13 repelling beads joined by 15 springs

Classical beads a to m move in a plane. Each of the springs ab, af, bc, bi, bm, cd, de, dk, dl, ef, fg, gh, hi, hj, hk has the energy r²/2, and each of the 78 pairs of beads adds 1/r, r being their distance. Springs can cross. Enclose the lowest energy E₀.

Bounds are rounded outwards (lower ones down, upper ones up), the best c down, and energies in other dimensions up. Unless stated otherwise, gaps come from the printed bounds.

For any w > 0, 1/r ≥ m(w) − wr²/2 with m = (3/2)w^(1/3), and equality at w = 1/r³. Giving each pair a weight w leaves Σ m(w) plus a quadratic form in the positions, with the matrix Ω = L − L(w), where L is the springs' graph Laplacian and L(w) that of the weights. So Ω ⪰ 0 proves E₀ ≥ Σ m(w).

Equal weights. The degrees are 2, 4, 2, 4, 2, 3, 2, 4, 2, 1, 2, 1, 1, and det(λ − L) = λ(λ − 2)²(λ³ − 7λ² + 11λ − 4)²(λ⁴ − 12λ³ + 46λ² − 62λ + 26). Its lowest nonzero root, 0.5272, must cover the eigenvalue 13w of L(w), so w = 0.04055 (rounded down) and E₀ ≥ 40.19.

Paths. There are 15, 27, 21, 15 pairs at graph distances D = 1, 2, 3, 4. Try w = c/D³. By Cauchy–Schwarz a pair's r² is at most D times the sum of r² along a shortest path, so it loads each spring there by c/D², shared equally among such paths. The loads, divided by c, are
bc bi cd dk hi hk: 1 + 4/4 + 5/9 + (9/2)/16 = 2.8368
ab de gh: 1 + 4/4 + 4/9 + 3/16 = 2.6319
bm dl hj: 1 + 3/4 + 3/9 + 5/16 = 2.3958
af ef fg: 1 + 3/4 + 4/9 + 3/16 = 2.3819
Loads up to 1 keep Ω ⪰ 0, so c ≈ 0.3525. The unrounded c gives m ≈ 1.0596, 0.5298, 0.3532, 0.2649 and E₀ ≥ 41.58. Testing Ω directly allows c = 0.4778, for 46.02.

Free weights. E is convex in the Gram matrix of the beads, so its minimum in 12 dimensions is easy to find, and its unrounded distances give the best w, here rounded down.
pairs | D | r | w | m | r in 2D
ab de gh | 1 | 1.458 | 0.322 | 1.0281 | 1.30–1.41
af ef fg | 1 | 1.405 | 0.36 | 1.0671 | 1.22–1.85
bc bi cd dk hi hk | 1 | 1.522 | 0.283 | 0.9848 | 1.42–1.98
bm dl hj | 1 | 1.365 | 0.393 | 1.0987 | 1.36–1.41
ac ai ce ek gi gk | 2 | 2.228 | 0.0903 | 0.6730 | 1.42–2.79
ae ag eg | 2 | 2.298 | 0.0824 | 0.6527 | 2.29–2.62
am el gj | 2 | 2.419 | 0.0706 | 0.6200 | 1.99–2.69
bd bh dh | 2 | 2.764 | 0.0473 | 0.5425 | 2.55–3.40
bf df fh | 2 | 2.478 | 0.0657 | 0.6053 | 1.82–3.17
ci ck ik | 2 | 2.298 | 0.0823 | 0.6525 | 1.87–2.83
cl cm ij im jk kl | 2 | 2.514 | 0.0629 | 0.5965 | 2.25–3.38
ad ah be bg dg eh | 3 | 2.912 | 0.0405 | 0.5151 | 1.52–3.61
bj bl dj dm hl hm | 3 | 3.967 | 0.016 | 0.3780 | 3.64–4.80
bk ch di | 3 | 2.944 | 0.0391 | 0.5091 | 2.21–3.59
cf fi fk | 3 | 2.615 | 0.0559 | 0.5735 | 1.15–3.02
fj fl fm | 3 | 3.701 | 0.0197 | 0.4051 | 3.00–4.53
aj al ej em gl gm | 4 | 4.170 | 0.0137 | 0.3589 | 2.87–4.90
ak cg ei | 4 | 3.201 | 0.0304 | 0.4681 | 1.06–3.90
cj il km | 4 | 4.226 | 0.0132 | 0.3545 | 3.55–4.90
jl jm lm | 4 | 5.022 | 0.00789 | 0.2986 | 4.59–6.16
Ω has the diagonal 0.763, 2.407, 0.824, 2.407, 0.763, 1.496, 0.763, 2.407, 0.824, 0.303, 0.824, 0.303, 0.303, and exact elimination finds only the positive pivots 0.763, 1.80, 0.589, 1.59, 0.535, 0.334, 0.100, 0.08, 0.324, 0.07, 0.004, 0.0007. So E₀ ≥ 47.66. Weights of 14 digits (0.01 s) give 47.68, and with the best of 150 descents in 2D,
47.68 ≤ E₀ ≤ 50.05.

Relative to the upper bound, the gap is 20% with equal weights, 17% with paths, 8.1% with the best c and 4.7% with free weights. The relaxed optimum spans 3 dimensions (numerically), with Σx² = 21.7, 21.7, 9.45 along its principal axes. The trial has Σx² = 32.5, 23.5. Of the gap, from unrounded values, 2.7% is the quadratic form Ω, and the tangents lose 97.3%, led by the rows of ak (22.4%), cf (15.1%) and ac (14.0%). The best energies found in 1D (69.24) and in 3D (47.69) obey the same bound.